Is there a complete gap above band 4 of a rectangular lattice with plane group p2gg?

An atom in the infinite continuum has H = −∇² + V with

V = −1.5 cos x cos y − 1.5 sin x sin 2y.

The coordinates are the phases bᵢ·r of the cell's reciprocal basis, so ∇² = ∂x² + 0.5∂y², with energies in units of ħ²b₁²/2m. Reciprocal vectors G = (h, j) have integer entries, and |G|² = h² + 0.5j². Bound Δ = min E₅(k) − max E₄(k), over the whole Brillouin zone of the primitive cell.

Bounds are rounded outwards (lower ones down, upper ones up), and squared distances are rounded up. Percentages and bounds on Δ come from the printed numbers, unless marked “before rounding” or “by slope”.

Term by term V ≥ −(1.5×1 + 1.5×1) = −3, and subdividing the cell proves V ≥ v = −1.88. Treated as separate oscillators (uncertified), the wells give Δ ≈ 1.6.

well at (in units of π) | per primitive cell | V | curvatures κ | quanta √(2κ) | lowest level
(0.28, 0.21) | 4 | −1.88 | 1.33, 3.17 | 1.63, 2.52 | 0.20

Symmetry and time reversal leave 1/4 of the zone, a quadrilateral with corners Γ = (0, 0), Y = (0, 1/2), X = (1/2, 0) and S = (1/2, 1/2), where |k|² ≤ 3/8. Plane waves up to a cutoff give upper bounds. On the rest H(k) ≥ d(G) = (|G| − |k|max)² − 1.88. If every d exceeds 1.3, subtracting Σ V|G⟩⟨G|V/(d − 1.3) over them (Schur) gives a lower matrix, whose levels below 1.3 are lower bounds at every k. Where a coarse search puts the edges, the two matrices give:

G² up to | waves | least d | E₄ at Γ | E₅ at X
2 | 11 | (√3 − 0.612)² − 1.88 ≈ −0.6 | ≤ 0.526, no lower bound | ≤ 1.117, no lower bound
5.5 | 27 | (√6 − 0.612)² − 1.88 ≈ 1.5 | [−0.071, 0.433] | [0.175, 0.978]
11 | 51 | (√12 − 0.612)² − 1.88 ≈ 6.3 | [0.4038, 0.4051] | [0.9393, 0.9420]
22 | 101 | (√24 − 0.612)² − 1.88 ≈ 16.5 | [0.404442, 0.404444] | [0.940788, 0.940794]

With 101 waves, the symmetry points and corners show that Δ ≤ 0.941 − 0.404 = 0.537:

k | levels for V = 0 | lower bands, roughly | E₄ | E₅
Γ | 0, 1/2 (×2), 1 (×2) | −0.49, −0.28, 0.09 | [0.404, 0.405] | [1.102, 1.103]
Y | 1/8 (×2), 9/8 (×6) | −0.41, −0.41, 0.28 | [0.280, 0.281] | [1.021, 1.022]
X | 1/4 (×2), 3/4 (×4) | −0.38, −0.38, 0.20 | [0.198, 0.199] | [0.940, 0.941]
S | 3/8 (×4), 11/8 (×4) | −0.37, −0.37, 0.17 | [0.170, 0.171] | [1.183, 1.184]

In between, use that H(k) − |k|² is affine in k. Cut the domain into six cells and freeze the four lowest states of each centre. Their top Ritz value is at least E₄ and convex in k, so the corners prove E₄ ≤ 0.491:

corners | top Ritz value there
Γ, Y, (1/4, 1/4) | 0.491, 0.376, 0.362
Γ, (1/4, 0), (1/8, 1/8) | 0.456, 0.356, 0.377
(1/8, 1/8), (1/4, 0), (1/4, 1/4) | 0.385, 0.335, 0.310
(1/4, 0), X, (1/4, 1/4) | 0.333, 0.255, 0.328
(1/4, 1/4), Y, S | 0.315, 0.432, 0.267
(1/4, 1/4), X, S | 0.323, 0.282, 0.244

For E₅, cut the domain afresh, and in each cell add to the lower matrix a large multiple of the projector on the centre's four lowest states. That has rank four, so the least eigenvalue μ is still at most E₅. For any point c, μ − |k − c|² is concave in k, so its least value at the corners bounds the whole cell. With rounded entries this gives E₅ ≥ 0.880:

corners | μ there | c | squared distance to c | least difference
Γ, Y, (1/4, 1/4) | 1.070, 0.945, 0.947 | (0.12, 0.38) | 0.087, 0.022, 0.026 | 0.921
Γ, (1/4, 0), (1/4, 1/4) | 1.023, 1.024, 0.932 | (1/4, 1/4) | 0.094, 0.032, 0 | 0.929
(1/4, 0), X, (1/4, 1/4) | 1.014, 0.880, 0.982 | X | 0.063, 0, 0.094 | 0.880
(1/4, 1/4), Y, S | 0.966, 0.886, 1.090 | (0.05, 0.5) | 0.072, 0.003, 0.203 | 0.883
(1/4, 1/4), X, (1/2, 1/4) | 0.972, 0.885, 0.993 | (0.49, 0.01) | 0.087, 0.001, 0.029 | 0.884
(1/4, 1/4), (1/2, 1/4), S | 0.922, 1.003, 1.147 | (1/4, 1/4) | 0, 0.063, 0.094 | 0.922

Conversely, E₄ ≥ 0.404442 at Γ and E₅ ≤ 0.940760 at about (0.496, 0), found by the bisection below, so Δ ≤ 0.536318. The slack is the distance to that, as a share of its size. Now bisect the worst cell repeatedly, each half keeping its parent's bound if that is better. Here the corner values and distances aren't rounded. For comparison, the last column uses only that √(E + 1.88) has slope at most 1 in k, with at least as many cells.

cells | max E₄ ≤ | min E₅ ≥ | Δ ≥ | slack | time | Δ ≥, by slope
2 + 2 | 0.636 | 0.798 | 0.162 | 70% | 18 ms | −1.585
6 + 6 | 0.491 | 0.880 | 0.389 | 27% | 70 ms | −0.621
24 + 24 | 0.4053 | 0.9384 | 0.5331 | 0.60% | 0.3 s | 0.012
100 + 100 | 0.404444 | 0.940746 | 0.536302 | 0.0030% | 1.3 s | 0.325

So 0.536302 ≤ Δ ≤ 0.536318, and the gap is complete. Before rounding, the cutoff's uncertainty in the two levels behind the upper bound makes up 88% of this interval. Discarding the cells whose bounds rule them out puts the maximum within 0.0046 of Γ and the minimum within 0.018 of (0.496, 0), up to symmetry, so the gap is indirect. The oscillator estimate is about 3.0 times the gap.

The same proof at other depths gives:

V scaled by | max E₄ | min E₅ | Δ
0.25 | [0.983, 0.985] | [0.835, 0.838] | [−0.150, −0.145]
0.5 | [0.829, 0.831] | [0.905, 0.906] | [0.074, 0.077]
0.75 | [0.638, 0.640] | [0.941, 0.943] | [0.301, 0.305]
1 | [0.404442, 0.404444] | [0.940746, 0.940760] | [0.536302, 0.536318]

The gap opens between 0.25 and 0.5 times this depth.